H₅⁴⁺ as an irregular planar cluster, lowest π state: a lower bound from the local energy, built term by term

An electron moves around these fixed nuclei, with positions (x, y, z) in bohr:
  1: charge 1 at (−0.3, 2.8, 0)
  2: charge 1 at (−1.3, −2, 0)
  3: charge 1 at (3.4, 1.4, 0)
  4: charge 1 at (−4.9, 0, 0)
  5: charge 1 at (3.2, −2.1, 0)
E is the lowest level that is odd in z. In atomic units, without the constant repulsion between the nuclei, H = −∇²/2 + V, where V is the sum over the nuclei of −(charge)/(distance from the nucleus). The lowest such state is χ = z times a positive function, as it has no nodes beyond those that its symmetry forces. Since ∇²χ = 0, ∇²(χf) = χΔf, where Δf = ∇²f + 2∇χ·∇f/χ.
A variational calculation with many Gaussians gives E ≈ −0.9382 (computed). The task is to prove a lower bound without a basis set.

Terms that are alike share a coefficient, and are written as sums:
  Σ is over all the nuclei
  Σ_A is over nucleus 1
  Σ_B is over nucleus 2
  Σ_C is over nucleus 3
  Σ_D is over nucleus 4
  Σ_F is over nucleus 5
  Σ_K is over the pair (3, 5), 3.5 apart
  Σ_L is over the pair (1, 3), 4.0 apart
  Σ_M is over the pair (2, 4), 4.1 apart
  Σ_N is over the pair (2, 5), 4.5 apart
  Σ_O is over the pair (1, 2), 4.9 apart
  Σ_P is over the pair (1, 4), 5.4 apart
Inside a sum, a is the electron's distance from the first nucleus and b from the second. So |∇a| = 1 and Δa = 4/a, and c = ∇a·∇b is the cosine of the angle between the directions to the two nuclei. Also r² = x² + y² + z².

The local energy of φ = χ exp(−S) is
  W = Hφ/φ = V + ΔS/2 − |∇S|²/2.
For any state ψ of this symmetry, integration by parts gives ⟨ψ|H − W|ψ⟩ = ∫|∇ψ − ψ∇φ/φ|²/2 ≥ 0, so E ≥ inf W (Barta's inequality). Here S must be finite inside the region. It may have cusps, but no kink across a surface, which would add a delta function to W. W is concave in the coefficients of S, so optimizing them is a convex problem with one constraint for each configuration, and only a few constraints are active. Adding a multiple of f to S changes W at the rate Δf/2 − ∇S·∇f. It can raise the best bound by at most its coefficient times the sum of these rates, weighted by the active constraints' Lagrange multipliers. Limits are for ε → 0⁺. Where W diverges, the constraint is that its leading coefficient is not negative, and the rates are those of that coefficient. The rates use the printed coefficients. Multipliers and optimized values are only computed. The multipliers add up to 1, apart from those where W diverges, and negligible ones are left out. “Proved” means that W ≥ the bound was verified for all configurations by interval arithmetic on boxes, with 1/r as a coordinate far away, and with each pole bounded through its coefficient. Proved bounds are rounded down, and the gaps and their percentages come from the bounds and E as printed.

Start with S = α Σ_A(a) + β Σ_B(a) + γ Σ_C(a) + δ Σ_D(a) + η Σ_F(a), a product of orbitals on all the nuclei. W's poles at the nuclei must not be negative, so α ≥ 1/2, β ≥ 1/2, γ ≥ 1/2, δ ≥ 1/2 and η ≥ 1/2. But far away all the ∇a are parallel, so |∇S|² tends to at least 25/4, and the best bound is only −25/8. S needs each cusp only near its own nucleus.

Each new term comes from a scan of simple ones, with additive constants sized from the variational calculation. Every candidate in turn is added, with all the coefficients roughly optimized, and one is picked by how close its bound comes to the computed E, with a penalty for a long formula. The other candidates shown are sampled afterwards, favouring those that gain, but leaving out any that beat it or nearly tie. Pairs of the candidates shown are tried too, though some may be skipped. A pair is kept only if it looks clearly better than those tried that include the term picked and have no tiny coefficient. The search also tries dropping a term that it added earlier, or changing any additive constant in it. These tries are reported only when they are adopted.

Round 1. About 370 candidates are tried for a term ζf, including these:
  f = Σ_M((a − b)²), Δf = Σ_M(20 − 8a/b − 8b/a − 4c).
  f = Σ_L(ln(a² + b²)), Δf = Σ_L(20/(a² + b²) − 4a²/(a² + b²)² − 4b²/(a² + b²)² − 8abc/(a² + b²)²).
  f = z²/√(20 + r²), Δf = −9z²/((20 + r²)√(20 + r²)) + 3r²z²/((20 + r²)²√(20 + r²)) + 6/√(20 + r²).
  f = ln(Σ(exp(−0.4a))), for which, with m for the sum, ∇m = Σ((−0.4 exp(−0.4a))∇a), Δm = Σ((0.16 − 1.6/a) exp(−0.4a)) and Δf = Δm/m − |∇m|²/m².
With all the coefficients optimized again:
  f | best ζ | bound
  Σ_M((a − b)²) | −0.041 | −2.039
  Σ_L(ln(a² + b²)) | no gain (meaning under about 1% of what is left to gain)
  z²/√(20 + r²) | no gain
  ln(Σ(exp(−0.4a))) | −1.8 | −0.958
Keep ln(Σ(exp(−0.4a))), so that S = α Σ_A(a) + β Σ_B(a) + γ Σ_C(a) + δ Σ_D(a) + η Σ_F(a) + ζ ln(Σ(exp(−0.4a))).
With ζ = −1.8, η = 0.06, δ = 0.03, γ = 0.1, β = 0.12 and α = 0.08, E ≥ −0.959 is proved, which leaves a gap of 0.021 to the computed E.
At the optimum, the active constraints are:
  (1) (0.3, 0.4, 2.4), 3.4 from nucleus 1: multiplier 0.74
  (2) (−2.4, −3.3, 0), 1.7 from nucleus 2: multiplier 0.1
  (3) (4.8, 1.5, 0), 1.4 from nucleus 3: multiplier 0.07
  (4) (4.2, −2.5, 0), 1.1 from nucleus 5: multiplier 0.05
  (5) (−0.9, 4.1, 0), 1.4 from nucleus 1: multiplier 0.04

Round 2. About 310 candidates are tried for a term κf, including these:
  f = Σ_D(ln(2 + a²)), Δf = Σ_D(10/(2 + a²) − 4a²/(2 + a²)²).
  f = Σ_N((a − b)⁴), Δf = Σ_N(16(a − b)³/a − 16(a − b)³/b + 24(1 − c)(a − b)²).
  f = Σ_L(1/(a² + b²)), Δf = Σ_L(−20/(a² + b²)² + 8a²/(a² + b²)³ + 8b²/(a² + b²)³ + 16abc/(a² + b²)³).
  f = Σ_O(ab/(1 + a + b)), Δf = Σ_O(4a/(b(1 + a + b)) + 4b/(a(1 + a + b)) + 2c/(1 + a + b) − 2a(3 + c)/(1 + a + b)² − 2b(3 + c)/(1 + a + b)² + 4ab(1 + c)/(1 + a + b)³).
  f = ln(Σ_A(exp(−0.6a)) + Σ_B(exp(−0.6a)) + Σ_C(exp(−0.6a)) + 2 Σ_D(exp(−0.6a)) + Σ_F(exp(−0.6a))).
  f = √(20 + r²), Δf = 5/√(20 + r²) − r²/((20 + r²)√(20 + r²)).
  f = Σ_L(ln(a + b)), Δf = Σ_L(4/(a(a + b)) + 4/(b(a + b)) − 2(1 + c)/(a + b)²).
With all the coefficients optimized again:
  f | rates at (1), (2), (3), (4), (5) | weighted sum | best κ | bound
  Σ_D(ln(2 + a²)) | 0.0091, 0.032, −0.17, −0.16, −0.046 | −0.012 | −0.11 | −0.9578
  Σ_N((a − b)⁴) | 4.0, −110, −43, −480, 3.1 | −35 | −0.000068 | −0.9570
  Σ_L(1/(a² + b²)) | 0.0027, 0.0024, 0.0087, 0.0039, 0.0085 | 0.0034 | 0.30 | −0.9575
  Σ_O(ab/(1 + a + b)) | 0.0064, 0.077, −0.29, −0.30, 0.18 | −0.016 | −0.035 | −0.9582
  ln(Σ_A(exp(−0.6a)) + Σ_B(exp(−0.6a)) + Σ_C(exp(−0.6a)) + 2 Σ_D(exp(−0.6a)) + Σ_F(exp(−0.6a))) | 0.056, −0.025, −0.12, −0.34, −0.11 | 0.0091 | 0.65 | −0.9549
  √(20 + r²) | 0.15, −0.26, −0.41, −0.40, −0.30 | 0.024 | 0.51 | −0.9504
  Σ_L(ln(a + b)) | 0.0044, −0.097, −0.048, −0.095, −0.041 | −0.016 | −0.14 | −0.9570
Keep √(20 + r²), so that S = α Σ_A(a) + β Σ_B(a) + γ Σ_C(a) + δ Σ_D(a) + η Σ_F(a) + ζ ln(Σ(exp(−0.4a))) + κ√(20 + r²).
With κ = 0.5, ζ = −2.36, η = −0.05, δ = −0.05, γ = −0.004, β = −0.046 and α = −0.075, E ≥ −0.9505 is proved, which leaves a gap of 0.012.
At the optimum, the active constraints are:
  (1) (1.21, 0.53, 2.73), 3.6 from nucleus 3: multiplier 0.45
  (2) (−1.3, 0.6, 0), 2.4 from nucleus 1: multiplier 0.22
  (3) (5.2, −0.3, 0), 2.5 from nucleus 3: multiplier 0.21
  (4) (−2.4, −3.6, 0), 1.9 from nucleus 2: multiplier 0.12

Round 3. About 300 candidates are tried for a term νf, including these:
  f = ln(Σ_A(exp(−0.6a)) + Σ_B(exp(−0.6a)) + Σ_C(exp(−0.6a)) + 2 Σ_D(exp(−0.6a)) + Σ_F(exp(−0.6a))).
  f = ln(0.5 Σ_A(exp(−0.6a)) + Σ_B(exp(−0.6a)) + Σ_C(exp(−0.6a)) + Σ_D(exp(−0.6a)) + Σ_F(exp(−0.6a))).
  f = Σ_P(a/(a + b)), Δf = Σ_P(4/(a(a + b)) − 2(3 + c)/(a + b)² − 4a/(b(a + b)²) + 4a(1 + c)/(a + b)³).
  f = Σ_L((a − b)²/(a + b)²), Δf = Σ_L(8(a − b)/(a(a + b)²) − 8(a − b)/(b(a + b)²) + 4(1 − c)/(a + b)² − 8(a − b)²/(a(a + b)³) − 8(a − b)²/(b(a + b)³) + 12(1 + c)(a − b)²/(a + b)⁴).
  f = ln(Σ_A(exp(−0.6a)) + 2 Σ_B(exp(−0.6a)) + Σ_C(exp(−0.6a)) + Σ_D(exp(−0.6a)) + Σ_F(exp(−0.6a))).
With all the coefficients optimized again:
  f | rates at (1), (2), (3), (4) | weighted sum | best ν | bound
  ln(Σ_A(exp(−0.6a)) + Σ_B(exp(−0.6a)) + Σ_C(exp(−0.6a)) + 2 Σ_D(exp(−0.6a)) + Σ_F(exp(−0.6a))) | 0.105, −0.228, 0.0506, 0.0552 | 0.014 | 0.56 | −0.9465
  ln(0.5 Σ_A(exp(−0.6a)) + Σ_B(exp(−0.6a)) + Σ_C(exp(−0.6a)) + Σ_D(exp(−0.6a)) + Σ_F(exp(−0.6a))) | 0.10, −0.21, 0.041, 0.037 | 0.012 | 0.19 | −0.9489
  Σ_P(a/(a + b)) | −0.0014, 0.029, −0.0042, −0.022 | 0.0022 | 0.11 | −0.9503
  Σ_L((a − b)²/(a + b)²) | 0.020, −0.052, −0.012, 0.0024 | −0.0047 | no gain
  ln(Σ_A(exp(−0.6a)) + 2 Σ_B(exp(−0.6a)) + Σ_C(exp(−0.6a)) + Σ_D(exp(−0.6a)) + Σ_F(exp(−0.6a))) | 0.107, −0.231, 0.0600, 0.00902 | 0.011 | 0.17 | −0.9485
Keep ln(Σ_A(exp(−0.6a)) + Σ_B(exp(−0.6a)) + Σ_C(exp(−0.6a)) + 2 Σ_D(exp(−0.6a)) + Σ_F(exp(−0.6a))), so that S = α Σ_A(a) + β Σ_B(a) + γ Σ_C(a) + δ Σ_D(a) + η Σ_F(a) + ζ ln(Σ(exp(−0.4a))) + κ√(20 + r²) + ν ln(Σ_A(exp(−0.6a)) + Σ_B(exp(−0.6a)) + Σ_C(exp(−0.6a)) + 2 Σ_D(exp(−0.6a)) + Σ_F(exp(−0.6a))).
With ν = 0.56, κ = 0.5, ζ = −3.48, η = −0.08, δ = −0.054, γ = −0.026, β = −0.08 and α = −0.102, E ≥ −0.9468 is proved, which leaves a gap of 0.0086.
At the optimum, the active constraints are:
  (1) (2.86, 0.23, 2.54), 2.8 from nucleus 3: multiplier 0.54
  (2) (−2, 0.3, 0), 2.4 from nucleus 2: multiplier 0.13
  (3) (−1.5, −4, 0), 2.0 from nucleus 2: multiplier 0.12
  (4) (0.2, 2.1, 1.7), 1.9 from nucleus 1: multiplier 0.1
  (5) (−1.2, −2.4, 2.3), 2.3 from nucleus 2: multiplier 0.07
  (6) (0.3, 1.4, 0), 1.5 from nucleus 1: multiplier 0.04

Round 4. About 300 candidates are tried for a term τf, including these:
  f = Σ_O(1/(a² + b²)), Δf = Σ_O(−20/(a² + b²)² + 8a²/(a² + b²)³ + 8b²/(a² + b²)³ + 16abc/(a² + b²)³).
  f = ln(Σ(1/(5 + a))), for which, with m for the sum, ∇m = Σ((−1/(5 + a)²)∇a), Δm = Σ(2/(5 + a)³ − 4/(a(5 + a)²)) and Δf = Δm/m − |∇m|²/m².
  f = Σ_N((a − b)⁴).
  f = x²/(20 + r²)², Δf = 2/(20 + r²)² − 36x²/(20 + r²)³ + 24r²x²/(20 + r²)⁴.
  f = ln(Σ(1/(5 + a)²)), for which, with m for the sum, ∇m = Σ((−2/(5 + a)³)∇a), Δm = Σ(6/(5 + a)⁴ − 8/(a(5 + a)³)) and Δf = Δm/m − |∇m|²/m².
  f = Σ_K(b/(10 + a)), Δf = Σ_K(4/(b(10 + a)) − 4b/(a(10 + a)²) − 2c/(10 + a)² + 2b/(10 + a)³).
  f = (x³ − 3xy²)/(20 + r²)³, Δf = −66x³/(20 + r²)⁴ + 198xy²/(20 + r²)⁴ + 48r²x³/(20 + r²)⁵ − 144r²xy²/(20 + r²)⁵.
The rates are left out, because not all their weighted sums are reliable.
With all the coefficients optimized again:
  f | best τ | bound
  Σ_O(1/(a² + b²)) | −0.26 | −0.9462
  ln(Σ(1/(5 + a))) | 1.6 | −0.9441
  Σ_N((a − b)⁴) | 0.000037 | −0.9463
  x²/(20 + r²)² | −3.9 | −0.9453
  ln(Σ(1/(5 + a)²)) | 0.43 | −0.9448
  Σ_K(b/(10 + a)) | −0.33 | −0.9462
  (x³ − 3xy²)/(20 + r²)³ | −5.3 | −0.9462
Keep ln(Σ(1/(5 + a))), so that S = α Σ_A(a) + β Σ_B(a) + γ Σ_C(a) + δ Σ_D(a) + η Σ_F(a) + ζ ln(Σ(exp(−0.4a))) + κ√(20 + r²) + ν ln(Σ_A(exp(−0.6a)) + Σ_B(exp(−0.6a)) + Σ_C(exp(−0.6a)) + 2 Σ_D(exp(−0.6a)) + Σ_F(exp(−0.6a))) + τ ln(Σ(1/(5 + a))).
With τ = 1.6, ν = 0.5, κ = 0.3, ζ = −3.35, η = −0.009, δ = 0, γ = 0.031, β = 0.003 and α = −0.016, E ≥ −0.9444 is proved, which leaves a gap of 0.0062.

So far, S = −0.016 Σ_A(a) + 0.003 Σ_B(a) + 0.031 Σ_C(a) − 0.009 Σ_F(a) − 3.35 ln(Σ(exp(−0.4a))) + 0.3√(20 + r²) + 0.5 ln(Σ_A(exp(−0.6a)) + Σ_B(exp(−0.6a)) + Σ_C(exp(−0.6a)) + 2 Σ_D(exp(−0.6a)) + Σ_F(exp(−0.6a))) + 1.6 ln(Σ(1/(5 + a)))
gives E ≥ −0.9444. The gap is 0.66% of the binding energy, −E.

The search went further. Those steps are left out, as each gained little or was not proved, but they did lead to a better bound. The best one proved is E ≥ −0.9429, which leaves a gap of 0.0047, and comes from
  S = 0.0043 Σ_A(a) + 0.037 Σ_B(a) + 0.056 Σ_C(a) + 0.001 Σ_D(a) + 0.01 Σ_F(a) − 3.11 ln(Σ(exp(−0.4a))) + 0.25√(20 + r²) + 0.4 ln(Σ_A(exp(−0.6a)) + Σ_B(exp(−0.6a)) + Σ_C(exp(−0.6a)) + 2 Σ_D(exp(−0.6a)) + Σ_F(exp(−0.6a))) + 1.8 ln(Σ(1/(5 + a))) + 0.003 Σ_M((a − b)²) − 0.00002 Σ_O((a − b)⁴).